Bounds on ground-state correlations in the pair-hopping model on the pyrochlore lattice at n = 1

Spin-½ electrons move on an infinite three-dimensional lattice with sites A, B, C and D in each cell. Each cell's bonds, with the far end's cell offset in brackets, are A–B, A–C, A–D, B–C, B–D, C–D, B–A(1,0,0), C–A(0,1,0), D–A(0,0,1), B–D(1,0,−1), B–C(1,−1,0), C–D(0,1,−1). Each site has six bonds.

  H = Σ_bonds [−t T_ij − W P_ij],

with T_ij = Σ_σ (c†_iσ c_jσ + h.c.), n_i = n_i↑ + n_i↓ and P_ij = c†_i↑ c†_i↓ c_j↓ c_j↑ + h.c. Here t = 1 and W = 1. There is n = 1 electron per site, and e is the ground-state energy per site. What can be proved about ⟨S(A000)·S(B000)⟩ and ⟨T(A000,B000)⟩, with S_i the spin at i, and about other local means, in any ground state averaged over the translations and point symmetries of H? Sites are named by position, so B100 is site B of cell (1,0,0).

Bounds and proved ranges are rounded outwards (lower ends down, upper ends up), and a tiny safety margin can shift even round values. Percentages and ratios come from the printed numbers.

Averaging also over spin rotations changes none of the means bounded here. The state's expectation values (moments) have the given density, and obey four more kinds of constraint. Minimizing and maximizing a mean over all symmetric moments that do so is a semidefinite program, whose dual certifies the range.

Positivity: ⟨O†O⟩ ≥ 0 for every O on one bond, and for all linear combinations of the following. Operators are taken from windows: those of radius 0 to 2, counted in bonds, around the site A000 hold 1, 7 and 25 sites. The largest supplies c_i; b_i. That of radius 1 supplies S_i; {n_i, n_i²}; c_i c_i; c†_i c_j; c_i c_j; ñ_i c_j; S_i c_j; c†_i c_j c_j; S_i S_j; S_i c_l; ñ_i c_l. Here a pair i, j is a bond; l is two bonds from i; ñ_i = n_i − 1; b_iσ = (2n_i,−σ − 1)c_iσ. Adjoints and all spin components are included. Positivity is also imposed for all O on the sites A000 B000 C000 D000. These involve 635 moments and give e ≥ −2.747.

Energy: a ground state lies below every trial state. Uncorrelated sites, filled at random, have energy 0. A BCS state (on-site pair amplitudes up to 0.36) gives e ≤ −2.444. Separate rods holding 17/24 of the bonds, in matrix-product states of bond dimension 50, give e ≤ −1.946. So the moments' energy is held below −2.444.

Stationarity: ⟨[H, O]⟩ = 0 for every number-conserving O. A search among O of low degree gave one independent equation with no new moments.

Stability: the state is a ground state of H − μN for some chemical potential μ, so ⟨O†[H − μN, O]⟩ ≥ 0. This is imposed for linear combinations of one-site operators from the window of radius 1. Since μ is unknown, they have to conserve N. For Hermitian O it is the sum rule ⟨[O, [H, O]]⟩ ≥ 0, and with d_i = n_i↑ n_i↓ and X_ij = Σ_σ (c†_iσ c_jσ + h.c.) n_i,−σ:
  O = n(A000) gives 6⟨T(A000,B000)⟩ + 24⟨P(A000,B000)⟩ ≥ 0;
  O = d(A000) gives 6⟨P(A000,B000)⟩ + 6⟨X(A000,B000)⟩ ≥ 0;
  O = Sᶻ(A000) gives 1.5⟨T(A000,B000)⟩ ≥ 0.

The table has the proved ranges as constraints are added, and then as some are weakened again.
constraints | ⟨S(A000)·S(B000)⟩ | ⟨T(A000,B000)⟩ | seconds
single bonds and energy | −0.721 to 0.125 | −0.184 to 2.000 | 0.1
positivity and energy | −0.077 to 0.021 | 0.278 to 0.665 | 23
+ stationarity | −0.070 to 0.020 | 0.326 to 0.655 | 21
+ stability | −0.070 to 0.020 | 0.326 to 0.655 | 17
no energy ceiling | −0.175 to 0.250 | −0.001 to 0.667 | 13
no energy ceiling and no stability | −0.176 to 0.250 | −0.667 to 0.667 | 14
For ⟨S(A000)·S(B000)⟩, stationarity narrows the range by 8.2%. With no ceiling it is 4.7 times as wide. For ⟨T(A000,B000)⟩, stationarity narrows the range by 15%. With no ceiling it is 2.0 times as wide, and there stability cuts 50% of the range.

With all constraints, the proved ranges are these, beside uncertified values.
mean | bonds apart | proved range | best trial state
⟨d(A000)⟩ | 0 | 0.273 to 0.449 | 0.380
⟨T(A000,B000)⟩ | 1 | 0.326 to 0.655 | 0.521
⟨T(B000,C100)⟩ | 2 | −0.300 to 0.171 | −0.084
⟨T(B000,B100)⟩ | 2 | −0.423 to 0.306 | −0.092
⟨S(A000)·S(B000)⟩ | 1 | −0.070 to 0.020 | −0.027
⟨S(B000)·S(B100)⟩ | 2 | −0.179 to 0.082 | −0.001
⟨S(B000)·S(C100)⟩ | 2 | −0.109 to 0.061 | −0.001
⟨n(A000) n(B000)⟩ | 1 | 0.790 to 1.068 | 0.968
⟨n(B000) n(C100)⟩ | 2 | 0.692 to 1.275 | 0.999
⟨n(B000) n(B100)⟩ | 2 | 0.543 to 1.454 | 0.999
⟨P(A000,B000)⟩ | 1 | 0.159 to 0.489 | 0.294

The sign of the spin correlation is left open for ⟨S(A000)·S(B000)⟩, ⟨S(B000)·S(B100)⟩ and ⟨S(B000)·S(C100)⟩. The energy itself is known to 12% of the 2.444 gained over the uncorrelated sites: −2.747 ≤ e ≤ −2.444.